He₂³⁺ at a bond length of 2 in a trap: a lower bound from the local energy, built term by term

An electron moves around two fixed nuclei on the z axis: A, of charge 2, at z = −1, and B, of charge 2, at z = 1. Its distances are a from A, b from B and r from the origin. A harmonic trap of frequency 5 is centred on the origin. E is the ground-state energy. In atomic units, without the constant Coulomb energy between A and B,
  H = −∇²/2 + V, with V = −2/a − 2/b + 25r²/2.
A large variational calculation gives E ≈ 3.44385 (computed). The task is to prove a lower bound without a basis set.

Use the prolate spheroidal coordinates λ = (a + b)/2 and μ = (a − b)/2, and let p = λ² − μ², so that λ ≥ 1, −1 ≤ μ ≤ 1 and V = 25(−1 + λ² + μ²)/2 − 4λ/p. The lowest state is unique and has no nodes, so it is a function of λ and μ that is even in μ. With Δ = ∇²,
  |∇λ|² = (λ² − 1)/p, |∇μ|² = (1 − μ²)/p, ∇λ·∇μ = 0, Δλ = 2λ/p, Δμ = −2μ/p.

The local energy of φ = exp(−S) is
  W = Hφ/φ = V + ΔS/2 − |∇S|²/2.
For any state ψ of this form, integration by parts gives ⟨ψ|H − W|ψ⟩ = ∫|∇ψ − ψ∇φ/φ|²/2 ≥ 0, so E ≥ inf W (Barta's inequality). Here S must be finite inside the region. It may have cusps, but no kink across a surface, which would add a delta function to W. W is concave in the coefficients of S, so optimizing them is a convex problem with one constraint for each configuration, and only a few constraints are active. Adding a multiple of f to S changes W at the rate Δf/2 − ∇S·∇f. It can raise the best bound by at most its coefficient times the sum of these rates, weighted by the active constraints' Lagrange multipliers. Limits are for ε → 0⁺. Where W diverges, the constraint is that its leading coefficient is not negative, and the rates are those of that coefficient. The rates use the printed coefficients. Multipliers and optimized values are only computed. The multipliers add up to 1, apart from those where W diverges, and negligible ones are left out. “Proved” means that W ≥ the bound, with its denominators cleared, was verified rigorously for all configurations by Bernstein subdivision. Proved bounds are rounded down, and the gaps and their percentages come from the bounds and E as printed.

Start with S = αλ, for which
  W = −α²(λ² − 1)/(2p) + 25(−1 + λ² + μ²)/2 + (α − 4)λ/p.
With α = 6, E ≥ 1.3 is proved, which leaves a gap of 2.1 to the computed E.
At the optimum, the active constraint is:
  (1) λ = 1.09, μ = 0 (in the midplane): multiplier 1
Constraint (1) lies on μ = 0, where
  W = −α²(λ² − 1)/(2λ²) + (α − 4)/λ + 25(λ² − 1)/2.

Each new term comes from a scan of simple ones, with constants sized from the variational wave function. Every candidate in turn is added, with all the coefficients roughly optimized, and one is picked by how much of the gap it closes, with a penalty for a long Δf. The other candidates shown are sampled afterwards, favouring those that gain, but leaving out any that beat it or nearly tie. Pairs of the candidates shown are tried too, though some may be skipped. A pair is kept only if it looks clearly better than those tried that include the term picked and have no tiny coefficient. The search also tries dropping a term that it added earlier, or changing any constant in it. These tries are reported only when they are adopted.

Round 1. About 35 candidates are tried for a term βf, including these:
  f = ln(0.3 + μ²), Δf = (2(1 − 3μ²)/(0.3 + μ²) + 4(μ⁴ − μ²)/(0.3 + μ²)²)/p.
  f = μ²/(3 + λ), Δf = (2(1 − 3μ²)/(3 + λ) − 2λμ²/(3 + λ)² + 2μ²(λ² − 1)/(3 + λ)³)/p.
  f = ln(4 + μ) + ln(4 − μ), Δf = (−2μ/(4 + μ) − (1 − μ²)/(4 + μ)² + 2μ/(4 − μ) − (1 − μ²)/(4 − μ)²)/p.
  f = λμ², Δf = 2(λ − 2λμ²)/p.
With all the coefficients optimized again:
  f | rate at (1) | best β | bound
  ln(0.3 + μ²) | 2.8 | 0.54 | 2.47
  μ²/(3 + λ) | 0.21 | 2.5 | 1.86
  ln(4 + μ) + ln(4 − μ) | −0.053 | −9.3 | 1.83
  λμ² | 0.92 | 0.51 | 1.79
Keep ln(0.3 + μ²), so that S = αλ + β ln(0.3 + μ²).
With β = 0.5 and α = 5.6, E ≥ 2.46 is proved, which leaves a gap of 0.98.
At the optimum, the active constraint is:
  (1) λ = 1.093, μ = 0.27 (0.82 from B): multiplier 1

Round 2. About 30 candidates are tried for a term γf, including these:
  f = μ², Δf = 2(1 − 3μ²)/p.
  f = μ²/(0.1 + μ²), Δf = (2(1 − 3μ²)/(0.1 + μ²) + 2(7μ⁴ − 5μ²)/(0.1 + μ²)² + 8(μ⁴ − μ⁶)/(0.1 + μ²)³)/p.
  f = λ/(3 + λ), Δf = (2λ/(3 + λ) + 2(1 − 2λ²)/(3 + λ)² + 2(λ³ − λ)/(3 + λ)³)/p.
  f = 1/λ², Δf = 2(1/λ² − 3/λ⁴)/p.
  f = λ², Δf = 2(3λ² − 1)/p.
With all the coefficients optimized again:
  f | rate at (1) | best γ | bound
  μ² | 0.37 | 0.20 | 2.53
  μ²/(0.1 + μ²) | −3.4 | −0.079 | 2.67
  λ/(3 + λ) | −0.0071 | −53 | 2.85
  1/λ² | 0.36 | 0.95 | 2.78
  λ² | 0.18 | 2.4 | 2.87
Keep λ², so that S = αλ + β ln(0.3 + μ²) + γλ².
With γ = 2.4, β = 0.6 and α = 0.69, E ≥ 2.85 is proved, which leaves a gap of 0.59.
At the optimum, the active constraints are:
  (1) λ = 1.165, μ = 0.27 (0.90 from B): multiplier 0.56
  (2) λ = 1, μ = 0.27 (between A and B, 0.73 from B): multiplier 0.44
Constraint (2) lies on λ = 1, where
  W = 25μ²/2 + (α + 2γ − 4)/(1 − μ²) − 2βμ²/((1 − μ²)(0.3 + μ²)) + β/(0.3 + μ²) − 2(β² + β)μ²/(0.3 + μ²)².

Round 3. Try other constants in the term ln(0.3 + μ²), written as ln(k + μ²):
  k = 0.05: 2.15
  k = 0.1: 2.41
  k = 1: 2.96
  k = 2: 2.68
Keep k = 1, so that S = αλ + β ln(1 + μ²) + γλ².
With γ = 2.4, β = 1.47 and α = 0.68, E ≥ 2.94 is proved, which leaves a gap of 0.50.
At the optimum, the active constraints are:
  (1) λ = 1, μ = 0 (between A and B, in the midplane): W = α + β + 2γ − 4, multiplier 0.71
  (2) λ = 1.167, μ = 1 (on the axis, 0.17 from B): multiplier 0.25
  (3) λ = 1.14, μ = 0 (in the midplane): multiplier 0.04
  (4) λ = 1 + ε, μ = 1 (at B): εW → α/2 − β/2 + γ − 2, multiplier 0.12
Constraint (2) lies on μ = 1, where
  W = γ + 25λ²/2 − β/(λ² − 1) + (α − 4)λ/(λ² − 1) + 2γλ²/(λ² − 1) − (α + 2γλ)²/2.

Round 4. About 25 candidates are tried for a term δf, including these:
  f = 1/(1 + λ + μ) + 1/(1 + λ − μ), Δf = (2(μ − λ)/(1 + λ + μ)² + 2(λ² − μ²)/(1 + λ + μ)³ − 2(λ + μ)/(1 + λ − μ)² + 2(λ² − μ²)/(1 + λ − μ)³)/p.
  f = μ⁴/λ², Δf = 6(2μ²/λ² − μ⁴/λ⁴ − 3μ⁴/λ²)/p.
  f = λμ².
  f = μ².
  f = μ⁶, Δf = 6(5μ⁴ − 7μ⁶)/p.
  f = μ²/(3 + λ).
  f = μ²/λ, Δf = 2(1/λ − μ²/λ³ − 3μ²/λ)/p.
With all the coefficients optimized again:
  f | rates at (1), (2), (3), (4) | weighted sum | best δ | bound
  1/(1 + λ + μ) + 1/(1 + λ − μ) | −0.25, 1.46, 0.440, −1 | 0.085 | no gain (meaning under about 1% of what is left to gain)
  μ⁴/λ² | 0, −2.7, 0, −3 | −1.0 | −0.19 | 3.06
  λμ² | 1, −9.5, 0.88, −0.5 | −1.7 | no gain
  μ² | 1, −5.5, 0.77, −1 | −0.75 | −0.46 | 3.19
  μ⁶ | 0, −17, 0, −3 | −4.6 | −0.091 | 3.25
  μ²/(3 + λ) | 0.25, −1.1, 0.19, −0.28 | −0.12 | −2.2 | 3.13
  μ²/λ | 1, −1.86, 0.675, −1.5 | 0.092 | no gain
Keep μ⁶, so that S = αλ + β ln(1 + μ²) + γλ² + δμ⁶.
With δ = −0.09, γ = 2.4, β = 1.97 and α = 0.63, E ≥ 3.25 is proved, which leaves a gap of 0.19.
At the optimum, the active constraints are:
  (1) λ = 1.167, μ = 0.29 (0.88 from B): multiplier 0.568
  (2) λ = 1, μ = 0.3 (between A and B, 0.70 from B): multiplier 0.43
  (3) λ = 1.17, μ = 1 (on the axis, 0.17 from B): multiplier 0.002
  (4) λ = 1 + ε, μ = 1 (at B): εW → α/2 − β/2 + γ − 3δ − 2, multiplier 0.014

Round 5. Try other constants in the term ln(1 + μ²), written as ln(k + μ²):
  k = 0.2: 2.713
  k = 0.5: 3.064
  k = 3: 3.407
  k = 5: 3.430
Keep k = 5, so that S = αλ + β ln(5 + μ²) + γλ² + δμ⁶.
With δ = −0.331, γ = 2.41, β = 10.154 and α = 0.579, E ≥ 3.4296 is proved, which leaves a gap of 0.014.
At the optimum, the active constraints are:
  (1) λ = 1.167, μ = 0 (in the midplane): multiplier 0.52
  (2) λ = 1, μ = 0.5 (between A and B, 0.50 from B): multiplier 0.25
  (3) λ = 1, μ = 0 (between A and B, in the midplane): W = α + β/5 + 2γ − 4, multiplier 0.14
  (4) λ = 1.17, μ = 0.5 (0.67 from B): multiplier 0.09
  (5) λ = 1 + ε, μ = 1 (at B): εW → α/2 − β/6 + γ − 3δ − 2, multiplier 0.048

Round 6. About 19 candidates are tried for a term ηf, including these:
  f = 1/(1.3 + μ) + 1/(1.3 − μ), Δf = (2μ/(1.3 + μ)² + 2(1 − μ²)/(1.3 + μ)³ − 2μ/(1.3 − μ)² + 2(1 − μ²)/(1.3 − μ)³)/p.
  f = λμ⁴, Δf = 6λ(2μ² − 3μ⁴)/p.
  f = μ²/(0.1 + μ²).
  f = μ²/λ.
With all the coefficients optimized again:
  f | rates at (1), (2), (3), (4), (5) | weighted sum | best η | bound
  1/(1.3 + μ) + 1/(1.3 − μ) | 0.67, −1.1, 0.91, −0.71, −5.5 | −0.13 | −0.056 | 3.4340
  λμ⁴ | 0, 0.31, 0, 0.12, −1.5 | 0.016 | no gain
  μ²/(0.1 + μ²) | 7.3, −3.6, 10, −2.4, −0.083 | 4.1 | 0.00096 | 3.4328
  μ²/λ | 0.63, −1.9, 1, −0.65, −1.5 | −0.14 | no gain
Keep 1/(1.3 + μ) + 1/(1.3 − μ), so that S = αλ + β ln(5 + μ²) + γλ² + δμ⁶ + η(1/(1.3 + μ) + 1/(1.3 − μ)).
With η = −0.06, δ = −0.24, γ = 2.41, β = 10.45 and α = 0.5784, E ≥ 3.4337 is proved, which leaves a gap of 0.010.
At the optimum, the active constraints are:
  (1) λ = 1.167, μ = 0.4 (0.77 from B): multiplier 0.5496
  (2) λ = 1, μ = 0 (between A and B, in the midplane): W = α + β/5 + 2γ + 2000η/2197 − 4, multiplier 0.35
  (3) λ = 1, μ = 0.4 (between A and B, 0.60 from B): multiplier 0.1
  (4) λ = 1, μ = 0.99 (between A and B, 0.010 from B): multiplier 0.0004

Round 7. Try other constants in the term ln(5 + μ²), written as ln(k + μ²):
  k = 1: 3.3673
  k = 2: 3.3986
  k = 10: 3.4391
  k = 30: 3.4367
Keep k = 10, so that S = αλ + β ln(10 + μ²) + γλ² + δμ⁶ + η(1/(1.3 + μ) + 1/(1.3 − μ)).
With η = −0.23, δ = −0.1231, γ = 2.41, β = 22.51 and α = 0.5775, E ≥ 3.439 is proved, which leaves a gap of 0.0049.
At the optimum, the active constraints are:
  (1) λ = 1.167, μ = 0.44 (0.73 from B): multiplier 0.45
  (2) λ = 1, μ = 0 (between A and B, in the midplane): W = α + β/10 + 2γ + 2000η/2197 − 4, multiplier 0.45
  (3) λ = 1, μ = 0.44 (between A and B, 0.56 from B): multiplier 0.04
  (4) λ = 1.168, μ = 0.87 (0.30 from B): multiplier 0.04
  (5) λ = 1.17, μ = 0 (in the midplane): multiplier 0.02

Round 8. About 18 candidates are tried for a term ζf, including these:
  f = μ²/λ.
  f = 1/λ².
  f = μ²/λ², Δf = 2(1/λ² − 3μ²/λ⁴ − 2μ²/λ²)/p.
  f = ln(0.3 + μ²).
With all the coefficients optimized again:
  f | rates at (1), (2), (3), (4), (5) | weighted sum | best ζ | bound
  μ²/λ | −0.41, 1, −1.2, −1.7, 0.62 | 0.16 | no gain
  1/λ² | 1.66, −2, −2.48, 3.23, 1.46 | −0.094 | −0.010 | 3.4400
  μ²/λ² | −0.17, 1, −1.5, −0.15, 0.53 | 0.32 | no gain
  ln(0.3 + μ²) | −2.46, 3.33, −3.56, −3.89, 2.44 | 0.14 | 0.014 | 3.4406
Keep ln(0.3 + μ²), so that S = αλ + β ln(10 + μ²) + γλ² + δμ⁶ + η(1/(1.3 + μ) + 1/(1.3 − μ)) + ζ ln(0.3 + μ²).
With ζ = 0.014, η = −0.12, δ = −0.2213, γ = 2.41, β = 21.061 and α = 0.5772, E ≥ 3.4405 is proved, which leaves a gap of 0.0034.
At the optimum, the active constraints are:
  (1) λ = 1.167, μ = 0.14 (1.0 from B): multiplier 0.37
  (2) λ = 1, μ = 0.13 (between A and B, 0.87 from B): multiplier 0.28
  (3) λ = 1.168, μ = 0.48 (0.69 from B): multiplier 0.17
  (4) λ = 1, μ = 0.48 (between A and B, 0.52 from B): multiplier 0.16
  (5) λ = 1.168, μ = 0.92 (0.25 from B): multiplier 0.02

Round 9. About 16 candidates are tried for a term κf, including these:
  f = ln(0.03 + μ²), Δf = (2(1 − 3μ²)/(0.03 + μ²) + 4(μ⁴ − μ²)/(0.03 + μ²)²)/p.
  f = μ²/(0.03 + μ²), Δf = (2(1 − 3μ²)/(0.03 + μ²) + 2(7μ⁴ − 5μ²)/(0.03 + μ²)² + 8(μ⁴ − μ⁶)/(0.03 + μ²)³)/p.
  f = μ²/λ².
  f = 1/(0.3 + λ + μ) + 1/(0.3 + λ − μ), Δf = (2(μ − λ)/(0.3 + λ + μ)² + 2(λ² − μ²)/(0.3 + λ + μ)³ − 2(λ + μ)/(0.3 + λ − μ)² + 2(λ² − μ²)/(0.3 + λ − μ)³)/p.
  f = λμ².
  f = 1/λ².
With all the coefficients optimized again:
  f | rates at (1), (2), (3), (4), (5) | weighted sum | best κ | bound
  ln(0.03 + μ²) | 0.15, 2.3, −8.1, −12, −5.2 | −2.7 | −0.000018 | 3.4407
  μ²/(0.03 + μ²) | −6.9, −8.4, −1.5, −2.2, −0.20 | −5.5 | −0.000011 | 3.4407
  μ²/λ² | 0.458, 0.794, −0.275, −1.95, 0.257 | 0.038 | no gain
  1/(0.3 + λ + μ) + 1/(0.3 + λ − μ) | 1.34, −0.434, 1.15, −3.22, 6.15 | 0.18 | no gain
  λμ² | 0.667, 0.845, −1.29, −1.05, −6.48 | −0.034 | no gain
  1/λ² | 1.45, −2.03, 1.73, −2.60, 3.78 | −0.078 | −0.010 | 3.4415
Keep 1/λ², so that S = αλ + β ln(10 + μ²) + γλ² + δμ⁶ + η(1/(1.3 + μ) + 1/(1.3 − μ)) + ζ ln(0.3 + μ²) + κ/λ².
With κ = −0.01, ζ = 0.014, η = −0.12, δ = −0.2212, γ = 2.434, β = 21.063 and α = 0.5102, E ≥ 3.4415 is proved, which leaves a gap of 0.0024.

In all, S = 0.5102λ + 21.063 ln(10 + μ²) + 2.434λ² − 0.2212μ⁶ − 0.12(1/(1.3 + μ) + 1/(1.3 − μ)) + 0.014 ln(0.3 + μ²) − 0.01/λ²
gives E ≥ 3.4415. The gap is 0.11% of the first one. Optimized, all the terms give 3.4415, and leaving out one that was added earlier would give:
  without ln(10 + μ²): 3.343
  without λ²: 3.338
  without μ⁶: 3.4363
  without 1/(1.3 + μ) + 1/(1.3 − μ): 3.4375
  without ln(0.3 + μ²): 3.4400